Quantum bond vibrations in the anion of p-xylylene, C₈H₈⁻

In a Su–Schrieffer–Heeger model without Coulomb terms, 9 π electrons in all, each of spin ½, move on 8 carbon atoms, bonded along 1–2–3–4–5–6, 2–8–7–5. The one-electron matrix h has −t on each of the 8 bonds, and each t is the coordinate of its own untruncated oscillator, with the potential (t − 1)²/κ and the quantum ω. In units of an unstrained bond's hopping, κ = 0.4 and ω = 0.1. Enclose the ground energy E, counted from the free oscillators' zero-point energy.

Bounds are rounded outwards (lower ones down, upper ones up), and both terms of a bond's energy are rounded so as to lower it. The tables' gaps come from the printed numbers.

At t = 1, det(x + h) = (x − 1)(x + 1)(x³ + x² − 3x − 1)(x³ − x² − 3x + 1). The occupied Hückel levels are −2.170, −1.481, −1.000, −0.311, 0.311, the last singly, which before rounding give −9.614. A Lewis structure that doubles 1–2, 3–4, 5–6, at t = 1.4, gives E ≤ −3·2.4 = −7.2.

At any geometry the electrons' energy is at least −tr|X| + μ, with X = h − μ, and tr|X| ≤ tr(A + XA⁻¹X)/2 for every matrix A > 0. That is quadratic in the t's, so H lies above a set of softened harmonic oscillators. For μ = 0 and a diagonal A, each atom adds −A/2. A bond gains −ct², with c the mean of 1/A on its two atoms, and its ground energy is −c/(1 − κc) + (ω/2)(√(1 − κc) − 1).
A = 1.8, as in McClelland's bound, gives E ≥ −8·0.9 − 8(0.7143 + 0.006) = −12.9624. Better, take A = 1.3 on the two atoms with one bond, 1.8 on the four atoms with two bonds and 2.2 on the two atoms with three bonds:
two bonds of type 1–3: c = 175/286, 1 − κc = 108/143, energy −0.8102 − 0.0066
two bonds of type 2–2: c = 5/9, 1 − κc = 7/9, energy −0.7143 − 0.006
four bonds of type 2–3: c = 50/99, 1 − κc = 79/99, energy −0.633 − 0.0054
So E ≥ −(2·1.3 + 4·1.8 + 2·2.2)/2 − 2·0.8168 − 2·0.7203 − 4·0.6384 = −12.7278.

From above, relaxing the bonds to t = 1 + κp, with p the bond order, moves the levels to −2.68, −1.81, −1.31, −0.44, 0.44, at an elastic cost of 1.203. From the unrounded levels, that determinant gives E ≤ −10.811, and mixing in states with one phonon and one electron–hole pair gives E ≤ −10.829 (30 ms). The tables give upper minus lower bound relative to the upper bound's gain over Hückel, here 1.215. The choice A = |X|, with μ at the Fermi level, makes the inequality exact at one geometry, but here μ lies on the half-filled level, so |X| is singular. The first two rows are worked above, and the last bound is a separate certificate with a full matrix A.
A | E ≥ | gap
a number | −12.9624 | 176%
by number of bonds | −12.7278 | 156%
optimized (10 ms) | −11.008 | 15%

The optimized A leaves frequencies of 0.43, 0.44, 0.71, 0.74, 0.83, 0.86, 0.87, 0.89 times ω. Against the determinant it loses 0.197, 43% of that in the potential's minimum and 57% in zero-point energy, while the phonon admixture gains 0.018. Uncertified:
bonds | relaxed t | mean t in the lower bound
1–2, 5–6 | 1.27 | 1.27
2–3, 2–8, 4–5, 5–7 | 1.19 | 1.19
3–4, 7–8 | 1.31 | 1.30

one change | range of relaxed t | E ≥, optimized A | E ≤ | gap
ω = 0.03 | as above | −10.921 | −10.817 | 8.6%
ω = 0.3 | as above | −11.199 | −10.860 | 27%
ω = 0.5 | as above | −11.361 | −10.886 | 37%
ω = 1 | as above | −11.718 | −10.938 | 59%
κ = 0.1 | 1.05 to 1.08 | −9.990 | −9.917 | 24%
κ = 0.2 | 1.10 to 1.15 | −10.333 | −10.221 | 18%
κ = 0.3 | 1.15 to 1.23 | −10.671 | −10.525 | 16%
κ = 1.2 | 1.53 to 1.95 | −13.714 | −13.277 | 12%
κ = 1.5 | 1.65 to 2.19 | −14.749 | −14.201 | 12%